A band-filling lower bound for the Hubbard model on the cross-linked ladder at n = 1

Spin-½ electrons move on an infinite one-dimensional lattice with sites A and B in each cell. Each cell's bonds, with the far end's cell offset in brackets, are of three types:
  α (legs): A–A(1), B–B(1), with t = 1
  β (rungs): A–B, with t = 0.5
  γ (diagonals): A–B(1), B–A(1), with t = 0.25
Each site has five bonds.

  H = −Σ_bonds t T_ij + Σ_sites U d_i,

with T_ij = Σ_σ (c†_iσ c_jσ + h.c.), n_i = n_i↑ + n_i↓ and d_i = n_i↑ n_i↓. Here U = 8. There is n = 1 electron per site, and e is the ground-state energy per site. How well does Pauli's principle for the Hubbard operators bound e?

Bounds are rounded outwards (lower ones down, upper ones up). Gaps and percentages come from the printed numbers.

All sites are equivalent, so a ground state averaged over lattice symmetries and spin rotations has ⟨n_iσ⟩ = 1/2. Split c_σ into ξ_σ = c_σ(1 − n_−σ) and η_σ = c_σ n_−σ. Their mean anticommutators are 1/2 and 1/2, with no cross term. On a site Σ_σ η†η = 2d and ξ†η = 0, so for any μ and λ, H − μN is a quadratic form in (ξ, η). Each level ε of the hopping matrix gives it the block [[ε − μ, ε − λ], [ε − λ, ε − μ + 4]]. Since 0 ≤ A†A ≤ {A, A†} for any sum A of these operators, the matching block of occupations lies between 0 and diag(1/2, 1/2). Its least energy f is the sum of the negative eigenvalues of that diagonal matrix times the form's block. They solve E² − τE + D = 0, with τ the product's trace and D its determinant. With both spins,
  e ≥ μ + 2 avg f(ε),
where avg is the mean over the levels.

At wave number k the levels solve ε² + (4 cos k)ε + 1.625 − 0.5 cos k + 1.875 cos 2k = 0. Let w sum the products of t over the walks of j steps from A to each site. By j:
    1: 1 on A(−1), A(1); 0.5 on B; 0.25 on B(−1), B(1). Σw² = 2.375.
    2: 2.375 on A; 1.0625 on A(−2), A(2); 1 on B(−1), B, B(1); 0.5 on B(−2), B(2); 0.25 on A(−1), A(1). Σw² = 1475/128.
The moment M_j = avg ε^j is (−1)^j w at the start, and M_2j = Σw². These and longer walks give M_1 = 0, M_2 = 2.375, M_3 = −1.5, M_4 = 1475/128, M_5 = −17.1875, M_6 ≈ 72.960, M_7 ≈ −155.83 and M_8 ≈ 528.74. Numbers marked ≈ are rounded from exact fractions, which the later steps use.

A site's |t| add up to 3, so x = ε/3 lies in [−1, 1], and any polynomial p(x) ≤ f there gives a bound. It suffices that p ≤ 0, p ≤ τ and p² − τp + D ≥ 0, which exact root isolation confirms. The mean of x^j is M_j/3^j, shown rounded where it is long.
  μ = 2.2, λ = 0: τ = ε − 0.2, D = −0.1ε − 0.99, p = −0.891x² + 1.5x − 1.128, and 2.2 + 2(−1.128 − 0.891 × 19/72) gives e ≥ −0.5263.
  μ = 1.8, λ = 0.1: τ = ε + 0.2, D = 0.15ε − 0.9925, p = 0.246x⁴ − 0.027x³ − 1.042x² + 1.569x − 0.908, and 1.8 + 2(−0.908 − 1.042 × 19/72 − 0.027 × (−1/18) + 0.246 × 0.14226) gives e ≥ −0.4930.
  μ = 1.9, λ = 0.1: τ = ε + 0.1, D = 0.1ε − 1, p = −0.161x⁶ + 0.006x⁵ + 0.457x⁴ − 0.04x³ − 1.103x² + 1.572x − 0.953, and 1.9 + 2(−0.953 − 1.103 × 19/72 − 0.04 × (−1/18) + 0.457 × 0.14226 + 0.006 × (−0.070730) − 0.161 × 0.10008) gives e ≥ −0.4868.
For the last, with each entry rounded from its exact value:
ε | τ | D | roots | f | p
−3 | −2.900 | −1.300 | −3.295, 0.395 | −3.295 | −3.298
−2.25 | −2.150 | −1.225 | −2.618, 0.468 | −2.618 | −2.621
−1.5 | −1.400 | −1.150 | −1.981, 0.581 | −1.981 | −1.984
−0.75 | −0.650 | −1.075 | −1.412, 0.762 | −1.412 | −1.413
0 | 0.100 | −1.000 | −0.951, 1.051 | −0.951 | −0.953
0.75 | 0.850 | −0.925 | −0.626, 1.476 | −0.626 | −0.628
1.5 | 1.600 | −0.850 | −0.421, 2.021 | −0.421 | −0.422
2.25 | 2.350 | −0.775 | −0.293, 2.643 | −0.293 | −0.294
3 | 3.100 | −0.700 | −0.211, 3.311 | −0.211 | −0.222

Upper bounds come from trial states. Uncorrelated sites, filled at random so as to minimize just the on-site terms, have energy 0. A Hartree–Fock state in a doubled cell (local spins up to 0.47, hardly any net spin) gives e ≤ −0.2737. Matrix-product states of bond dimension 16, 40 and 100 give e ≤ −0.3314, −0.3457 and −0.3476. A gap is the distance from a lower bound to −0.3476, relative to the energy 0.3476 gained over the uncorrelated sites.

Higher degrees use longer walks:
highest degree allowed | μ | λ | lower bound | gap | seconds
2 | 2.2 | 0 | −0.5263 | 51% | 0.4
4 | 1.8 | 0.1 | −0.4930 | 42% | 0.2
6 | 1.9 | 0.1 | −0.4868 | 40% | 0.3
8 | 1.83 | 0.08 | −0.4840 | 39% | 0.3
12 | 1.44 | 0.08 | −0.4839 | 39% | 0.6
16 | 1.81 | 0.08 | −0.4839 | 39% | 0.8
24 | 1.45 | 0.08 | −0.4839 | 39% | 2

Bounding the two parts of H separately gives −1.3190 for the free band (at degree 24) and 0 for the on-site term, a gap of 279%. The table's last row closes 86% of that. With λ = μ, so that no multiple of ξ†η = 0 is added to H − μ Σ c†c, degree 24 gives −0.7951 in place of −0.4839.

Anderson's bound instead spreads one cell of H − μN over equivalent terms of an operator h on the sites A0 B0 A1 B1 A2 B2, numbered from 1, and takes its lowest level over all particle numbers. Sites are named by position, so B1 is site B of cell 1. The best weights, at μ = 4.54, round to
  h = −2(T_13 + T_24 + T_35 + T_46)/4 − 0.07(T_12 + T_56)/2 − 0.43 T_34 − 0.5(T_14 + T_23 + T_36 + T_45)/4 + 2.48(d_1 + d_2 + d_5 + d_6)/4 + 13.52(d_3 + d_4)/2 − 1.96(n_1 + n_2 + n_5 + n_6)/4 − 7.12(n_3 + n_4)/2.
With 0, 1, 2, … electrons the lowest levels are about 0.00, −4.20, −7.63, −8.47, −9.14, −9.58, −9.963, −9.940, −9.86, −9.41, −8.95, −5.87, −2.16. The proved minimum gives e ≥ [−9.9633 + 4.54 × 2]/2 ≥ −0.4417.
Below, U varies, and new upper bounds are from mean-field states.
U | separate parts | degree 24 | cluster | upper bound
2 | −1.3190 | −0.9489 | −1.0725 | −0.8235
4 | −1.3190 | −0.7293 | −0.7713 | −0.5096
8 | −1.3190 | −0.4839 | −0.4417 | −0.3476
16 | −1.3190 | −0.2778 | −0.2185 | −0.1396
32 | −1.3190 | −0.1458 | −0.1055 | −0.0701
The cluster beats the degree-24 bound at U = 8, 16 and 32.

Result: −0.4417 ≤ e ≤ −0.3476, a gap of 27%. The lower bound comes from the cluster, as worked above. The best mean-field energy found, −0.2737, is too high by 0.0739 to 0.1680.